Choosing moments to bound the energy of an eight-site piece of the triangular lattice in the Hubbard model

The sites, with one orbital each, lie on a triangular grid:

   1   2
 3   4   5   6
   7       8

The 12 nearest-neighbour bonds are 1–2, 3–4–5–6, 1–3, 1–4, 2–4, 2–5, 3–7, 4–7, 5–8 and 6–8. The Hamiltonian is H = −t Σ hᵢⱼ + U Σ nᵢ↑nᵢ↓, where hᵢⱼ = Σσ (c†ᵢσ cⱼσ + h.c.) hops along a bond. Here t = −1 and U = 4, so energies are in units of |t|.

E₀ is the lowest energy of this finite lattice model with nine electrons. Which of 10 families of constraints raise a lower bound on it most?

Bounds are rounded outwards (lower ones down, upper ones up), and in the table of candidates, shares between 1.5% and 2% are rounded down. Unless stated otherwise, gaps and percentages come from the printed numbers.

The one-electron levels are −1.972, −1.541, −1.221, −1, −0.188, 0.673, 1.925 and 3.324, so nine free electrons leave an open shell, with one in the orbital at −0.188, at a total of −11.66. With the interaction, the best determinant found gives E₀ ≤ −2.3340, and a Lanczos vector of spin 1/2 over 3920 determinants gives E₀ ≤ −3.4176. Their difference, 1.0836, serves as the correlation energy.

A ground state chosen with total Sᶻ = ½ makes the matrix ⟨A†B⟩ positive semidefinite for A, B in any list of operators, and has ⟨A†(Σnᵢ − 9)⟩ = ⟨A†(Sᶻ − ½)⟩ = 0, so the least ⟨H⟩ under these conditions is a lower bound. The first list has 1, cᵢσ, nᵢ, nᵢ↑nᵢ↓, cᵢ↑cᵢ↓, the spins Sᵢ and their adjoints. Averaging over the symmetry (6↔8) leaves 304 unknown moments, and the bound is −7.6541. No state has the optimal moments found. They make site 2 empty, single and double with probabilities p₀ = 0.000, p₁ = 1.000 and p₂ = 0.000, for which Cauchy–Schwarz limits √(⟨h₁₂⟩² + ⟨h₂₄⟩² + ⟨h₂₅⟩²) to √(8p₁)(√p₀ + √p₂) = 0.00, yet they have √(1.002² + 0.935² + 0.996²) = 1.69.

At site 1 the equations of motion are
  [c₁↑, H] = c₂↑ + c₃↑ + c₄↑ + 4n₁↓c₁↑,
  [n₁↓c₁↑, H] = 4n₁↓c₁↑ + (n₁↓c₂↑ − S⁻₁c₂↓ + c†₂↓c₁↑c₁↓) + (n₁↓c₃↑ − S⁻₁c₃↓ + c†₃↓c₁↑c₁↓) + (n₁↓c₄↑ − S⁻₁c₄↓ + c†₄↓c₁↑c₁↓).
They suggest some of these 10 candidates, each taken together with adjoints, spin-rotated images and i ↔ j:
- Hubbard operators: nᵢ↓cᵢ↑ on the 8 sites
- bond hops: c†ᵢσ cⱼσ′ on the 12 bonds
- bond pairs: cᵢσ cⱼσ′ on the 12 bonds
- spin-dressed electrons: Sᶻᵢcⱼ↑ + S⁻ᵢcⱼ↓ on the 12 bonds
- pair-dressed holes: c†ⱼ↓cᵢ↑cᵢ↓ on the 12 bonds
- exchange operators: Sᵢ·Sⱼ on the 12 bonds
- spin-dressed Hubbard operators: Sᶻᵢ(nⱼ↓ − ½)cⱼ↑ + S⁻ᵢ(nⱼ↑ − ½)cⱼ↓ on the 12 bonds
- distant spin dressings: Sᶻᵢcₖ↑ + S⁻ᵢcₖ↓ on the 10 pairs i, k two bonds apart
- two-site density matrices: ρ ⪰ 0 on the 12 bonds
- three-site density matrices: ρ ⪰ 0 on the 18 connected triples

Each round tries every candidate left. The table gives the share of the remaining gap that it closes, and the best is kept. A row ends when its family is kept, and too large means over 3500 moments. Nothing tried in round 6 reaches 2%, so we stop there. Figures for sets whose bounds aren't printed use unrounded values.

candidate | round 1 | round 2 | round 3 | round 4 | round 5 | round 6
Hubbard operators | 82%
bond hops | 78% | 26% | 10% | 5%
bond pairs | 46% | 2% | <0.1% | 0% | 3%
spin-dressed electrons | <0.1% | 64%
pair-dressed holes | 41% | 10% | 21% | too large | too large | too large
exchange operators | 0% | 0% | 0.5% | 0.1% | 3% | 1.8%
spin-dressed Hubbard operators | <0.1% | 21% | 35% | too large | too large | too large
distant spin dressings | <0.1% | 24% | 38%
two-site density matrices | 41% | 9% | 2% | 2% | 1.5% | 1%
three-site density matrices | 74% | 48% | 32% | too large | too large | too large

round | added | moments | largest block | seconds for the kept set | E₀ ≥ | gap/correlation energy
1 | Hubbard operators | 434 | 20 | 0.1 | −4.1792 | 70%
2 | spin-dressed electrons | 1247 | 35 | 1.6 | −3.6887 | 25%
3 | distant spin dressings | 2342 | 51 | 6.6 | −3.5846 | 15%
4 | bond hops | 2931 | 62 | 12 | −3.5762 | 15%
5 | bond pairs | 3126 | 62 | 11 | −3.5707 | 14%

The spin-dressed electrons work together with the Hubbard operators: they raise the bound by under 0.001 in round 1, but by 0.4905 in round 2. Once the Hubbard operators are in, the gain from bond hops falls from 3.299 to 0.194. Leaving one family out of the final set multiplies its gap by 3.2 (Hubbard operators), 2.4 (spin-dressed electrons), 1.54 (distant spin dressings), 1.09 (bond hops) and 1.04 (bond pairs).

Here are some uncertified moments of the optima found, beside the symmetry-averaged trial state's. Spin correlations are left out where the energy needn't fix them yet.

moment | round 1 | round 2 | round 5 | trial state
⟨n₁⟩ | 1.121 | 1.075 | 1.075 | 1.063
⟨n₂⟩ | 1.110 | 1.108 | 1.100 | 1.102
⟨n₃⟩ | 1.123 | 1.116 | 1.117 | 1.121
⟨n₄⟩ | 1.228 | 1.228 | 1.224 | 1.237
⟨n₅⟩ | 1.173 | 1.154 | 1.148 | 1.148
⟨n₁↑n₁↓⟩ | 0.171 | 0.144 | 0.143 | 0.134
⟨n₂↑n₂↓⟩ | 0.174 | 0.191 | 0.192 | 0.203
⟨n₃↑n₃↓⟩ | 0.187 | 0.194 | 0.199 | 0.210
⟨n₄↑n₄↓⟩ | 0.297 | 0.308 | 0.305 | 0.324
⟨n₅↑n₅↓⟩ | 0.247 | 0.242 | 0.240 | 0.248
⟨h₁₂⟩ | −0.811 | −0.725 | −0.700 | −0.621
⟨h₁₃⟩ | −0.814 | −0.745 | −0.695 | −0.668
⟨h₁₄⟩ | −0.674 | −0.603 | −0.582 | −0.569
⟨h₂₄⟩ | −0.828 | −0.911 | −0.919 | −0.984
⟨h₂₅⟩ | −0.847 | −0.936 | −0.957 | −1.014
⟨S₁·S₂⟩ | – | −0.174 | −0.151 | −0.112
⟨S₁·S₃⟩ | – | −0.159 | −0.124 | −0.119
⟨S₁·S₄⟩ | – | −0.055 | −0.039 | −0.038
⟨S₂·S₄⟩ | – | −0.159 | −0.153 | −0.171

The mean occupations per one-electron orbital, each rounded on its own, are:

level | round 1 | round 2 | round 5 | trial state
−1.972 | 1.986 | 1.941 | 1.926 | 1.925
−1.541 | 1.891 | 1.917 | 1.897 | 1.903
−1.221 | 1.776 | 1.835 | 1.806 | 1.805
−1.000 | 1.650 | 1.746 | 1.784 | 1.804
−0.188 | 1.067 | 0.946 | 0.993 | 0.973
0.673 | 0.480 | 0.351 | 0.333 | 0.317
1.925 | 0.109 | 0.171 | 0.164 | 0.175
3.324 | 0.041 | 0.094 | 0.096 | 0.097

With the multipliers checked in interval arithmetic, the families kept give −3.5707 ≤ E₀ ≤ −3.4176. For other values of U, here is the bracket with the first list and Hubbard operators, and the share of it that one more family closes. Families that would need 1800 moments or more in the original model are left out.

U | −8 | −2 | 1 | 2 | 8 | 16
E₀ ≤ | −37.445 | −17.101 | −9.265 | −7.102 | 2.306 | 11.543
E₀ ≥ | −38.900 | −17.467 | −9.372 | −7.442 | 1.249 | 10.511
bond hops | 10% | 25% | 28% | 28% | 24% | 20%
bond pairs | 0% | 0% | 0% | 0% | 6% | 6%
spin-dressed electrons | 15% | 30% | 62% | 65% | 61% | 59%
pair-dressed holes | 30% | 34% | 26% | 18% | 8% | 7%
exchange operators | 0% | 0% | 0% | 0% | 0% | 0%
spin-dressed Hubbard operators | 5% | 11% | 18% | 18% | 30% | 41%
distant spin dressings | 8% | 19% | 30% | 27% | 27% | 32%
two-site density matrices | 16% | 10% | 5% | 6% | 14% | 21%